Four spinless fermions on a ring with a lattice of two wells

Four spinless fermions (ħ = m = 1) move in the continuum on a ring of circumference 4, with −2 ≤ x ≤ 2, in the potential v(x) = −0.5 cos(πx). They have the Rydberg-dressed repulsion w(r) = 0.5/[1 + r⁶] along the chord r = (4/π)|sin(πΔx/4)|. E is the lowest level without flux. What does a flux Φ of half a quantum do?

Bounds, including those on w and one-particle levels, are rounded outwards (lower ones down, upper ones up). Gaps come from the printed numbers.

The lowest one-particle levels are:
Φ | orbital | free wavenumber | energy to first order in v | certified at least
0 | 1 | 0 | 0 + 0 | −0.026
0 | 2, 3 | ±(1/2)π | 1.234 + 0 ± 0.250 | 0.977, 1.477
0 | 4, 5 | ±π | 4.935 + 0 ± 0 | 4.930, 4.955
0 | 6, 7 | ±(3/2)π | 11.103 + 0 ± 0 | 11.106, 11.106
½ | 1, 2 | ±(1/4)π | 0.308 + 0 ± 0 | 0.274, 0.274
½ | 3, 4 | ±(3/4)π | 2.776 + 0 ± 0 | 2.795, 2.795
½ | 5, 6 | ±(5/4)π | 7.711 + 0 ± 0 | 7.715, 7.715
Dropping w gives E ≥ −0.026 + 0.977 + 1.477 + 4.930 = 7.358, and w ≥ w(4/π) ≥ 0.095 for each of six pairs raises that to 7.928.

A preliminary trial state gives E ≤ 8.94. Bazley's inequality w ≥ P[P(w + c)⁻¹P]⁻¹P − c holds for any projection P and shift c > 0. If P keeps the orbital products with energy under the cutoff 8.94 + 6c, all others stay at or above 8.94, and a finite matrix gives the bound. Projected singly, the pairs in the orbitals (1,2,3,4), even or odd under exchange, would trade means for harmonic means:
pair | number | ⟨w⟩ | 1/⟨1/(w + 0.3)⟩ − 0.3
(1,2) odd | 1 | 0.313 − 0.125 ≈ 0.188 | 0.167
(1,3) odd | 1 | 0.315 − 0.102 ≈ 0.213 | 0.186
(1,4) odd | 1 | 0.314 + 0.008 ≈ 0.322 | 0.293
(2,3) odd | 1 | 0.318 + 0.004 ≈ 0.322 | 0.293
(2,4) odd | 1 | 0.314 − 0.047 ≈ 0.267 | 0.223
(3,4) odd | 1 | 0.314 − 0.053 ≈ 0.261 | 0.219
First order is about 7.358 + 0.188 + 0.213 + 0.322 + 0.322 + 0.267 + 0.261 ≈ 8.931. The cutoff 10.74 keeps two states and gives 8.779. The best trial state's main configurations in the first eight orbitals have these uncertified weights.
orbitals | energy | in that matrix's lowest state | in the best trial state
(1,2,3,4) | −0.026 + 0.977 + 1.477 + 4.930 = 7.358 | 1.0000 | 0.9999
all others | – | under 0.0005 | 0.0001

Rayleigh–Ritz gives upper bounds, and gaps are relative to w's effect, 1.57.
c | cutoff | states | lower | upper | gap | time
0.3 | 10.74 | 2 | 8.77 | 8.94 | 11% | 30 ms
0.7 | 13.14 | 5 | 8.883 | 8.932 | 3.1% | 30 ms
1.5 | 17.94 | 15 | 8.92929 | 8.93029 | 0.064% | 30 ms
3 | 26.94 | 38 | 8.92979 | 8.93029 | 0.032% | 40 ms
5 | 38.94 | 105 | 8.93009 | 8.93026 | 0.011% | 50 ms
10 | 68.94 | 377 | 8.9302285 | 8.9302320 | 0.00022% | 0.11 s
So 8.9302285 ≤ E ≤ 8.9302320. The trial state has ⟨Σw⟩ ≈ 1.57 and largest natural occupations 1.000, 1.000, 1.000, 1.000.

The same method encloses the other state.
state | bound without w | main orbitals and weight | lower | upper | minus E
lowest level at Φ = ½ | 6.138 | degenerate | 7.7117107 | 7.7117142 | [−1.2185213, −1.2185143]
The flux lowers the ground state by between 1.2185143 and 1.2185213.

Other repulsions give:
w | ground state at Φ = 0 | at Φ = ½ | shift
0.05/[1 + r⁶] | [7.51723, 7.51724] | [6.29861, 6.29862] | [−1.21863, −1.21861]
0.125/[1 + r⁶] | [7.75288, 7.75289] | [6.53428, 6.53429] | [−1.21861, −1.21859]
0.25/[1 + r⁶] | [8.14549, 8.14551] | [6.92692, 6.92693] | [−1.21859, −1.21856]
0.75/[1 + r⁶] | [9.71430, 9.71432] | [8.49585, 8.49586] | [−1.21847, −1.21844]